Free energy of the two-species Widom–Rowlinson gas on a three-dimensional net with coordination 4 and 8

The infinite net has sites A and B in each cell (x,y,z). The bonds are A–A(1,0,0), A–A(0,0,1), A–B, A–B(1,0,0), A–B(0,1,0), A–B(0,0,−1) and their translates, where a bare letter means cell 0. Each site is empty (0, with n = 0) or holds a particle a or b (n = 1). cᵢⱼ is 1 for two particles of different species and otherwise 0. The Boltzmann weight has a factor (1 − cᵢⱼ) for each bond and (2/3)^nᵢ for each site. Z sums these weights on a box of N sites with free boundaries. Bound p = lim (ln Z)/N, which is −βf per site.

Bounds are rounded outwards (lower ones down, upper ones up), and the gaps between them come from the printed numbers.

Give the states 0, a, b independent probabilities (3/5, 2/5, 0) on every site, which breaks no exclusion. By Gibbs–Bogoliubov, p is at least any state's entropy plus its mean log weight, here 0.6730 + (2/5) ln(2/3), so p ≥ 0.5108.

Order the sites by z, then y, then x, then letter, and write the weight as a product of one factor W per site, which depends on that site and on a few earlier ones, its shield. Summing over the last site turns its W into a number R(shield), and so on backwards, so each site multiplies Z by between min R and max R. Moving a positive factor from some sites in one W to their translates in another leaves p unchanged, and can make R more even. Each site is numbered 0, and its shield 1, 2, … is the first k of its list.
A: A(−1,0,0), B(0,0,−1), A(0,0,−1), A(1,0,−1), B(1,0,−1), A(1,−1,0), A(0,−1,0), A(0,1,−1), B(0,1,−1), A(2,−1,0)
B: A, A(−1,0,0), A(0,−1,0), B(−1,0,0), A(1,−1,0), B(0,−1,0), A(−2,0,0), B(−2,0,0), B(1,−1,0), A(1,0,−1)
Shield states are listed up to permuting the species. States that break an exclusion within the shield cannot occur, and are left out.

With nothing moved, only the sites that interact with site 0 matter.
A: With the exclusion already obeyed on 2–3, W = (1 − c₀₁)(1 − c₀₂)(1 − c₀₃) · (2/3)^n₀, so R(000) = 1 + 2×2/3 = 7/3, R(a0b) = R(ab0) = R(abb) = 1, and otherwise R = 5/3.
B: With the exclusion already obeyed on 1–2, W = (1 − c₀₁)(1 − c₀₂)(1 − c₀₃) · (2/3)^n₀, so R(000) = 1 + 2×2/3 = 7/3, R(0ab) = R(a0b) = R(aab) = 1, and otherwise R = 5/3.
Hence 1 × 1 ≤ e^(2p) ≤ 7/3 × 7/3, and 0.000 ≤ p ≤ 0.848.

At k = 3, move factors from 1 of A to 0 of A and 3 of B to 0 of A.
A: With the exclusion already obeyed on 2–3, W = (1 − c₀₁)(1 − c₀₂)(1 − c₀₃) · (2/3)^(2n₀) · (3/4)^(n₀ − n₁), so R(000) = 1 + 2×1/3 = 5/3, R(a00) = R(a0a) = R(aa0) = R(aaa) = 4/3 + 4/9 = 16/9, and otherwise R = 4/3.
B: With the exclusion already obeyed on 1–2, W = (1 − c₀₁)(1 − c₀₂)(1 − c₀₃) · (2/3)^(n₀ − n₃), so R(000) = 1 + 2×2/3 = 7/3, R(0a0) = R(a00) = R(aa0) = 1 + 2/3 = 5/3, R(0ab) = R(a0b) = R(aab) = 3/2, and otherwise R = 5/2.
Hence 4/3 × 3/2 ≤ e^(2p) ≤ 16/9 × 5/2, and 0.346 ≤ p ≤ 0.746.

Next, arbitrary moved factors are optimized for each side separately, the lower one by a local search. The upper bound is then the Markov entropy decomposition, which replaces the entropy per site by that of a site given its shield. Gaps are relative to Δ ≈ 0.569, the midpoint of the best bounds.
k | shield states | p ≥ | p ≤ | gap/Δ | time
3 | 22 | 0.532 | 0.625 | 16% | 0.2 s
4 | 52 | 0.534 | 0.625 | 16% | 0.3 s
5 | 116 | 0.538 | 0.609 | 12% | 0.4 s
6 | 312 | 0.539 | 0.606 | 12% | 0.6 s
7 | 704 | 0.553 | 0.587 | 6.0% | 1 s
8 | 1,940 | 0.553 | 0.587 | 6.0% | 2 s
9 | 4,068 | 0.554 | 0.583 | 5.1% | 5 s
10 | 10,840 | 0.555 | 0.582 | 4.7% | 6 s

Adding A(0,−1,0) for A and A(−2,0,0) for B at k = 7 divides the gap by 2.0, while adding A(0,1,−1) for A and B(−2,0,0) for B at k = 8 doesn't change it to the digits shown. The Bethe approximation, 0.5601, is not excluded by the bounds. At k = 6, the upper bound is 0.848 with nothing moved, 0.694 with one-site factors, 0.613 with pairs, 0.607 with triples and 0.606 with four-site factors, as with all factors.

The local distribution that attains the k = 10 upper bound has, uncertified, ⟨nᵢ⟩ = 0.362, against 0.400 in the product state. With the weight (2/3)^(nᵢ) changed to w^(nᵢ), the bounds on p are these.
w | product state ≥ | k = 6 ≥ | k = 6 ≤
1/3 | 0.287 | 0.356 | 0.386
1/2 | 0.405 | 0.457 | 0.506
3/5 | 0.470 | 0.508 | 0.568
2/3 | 0.510 | 0.539 | 0.606
3/4 | 0.559 | 0.575 | 0.652
4/5 | 0.587 | 0.595 | 0.678
7/8 | 0.628 | 0.628 | 0.715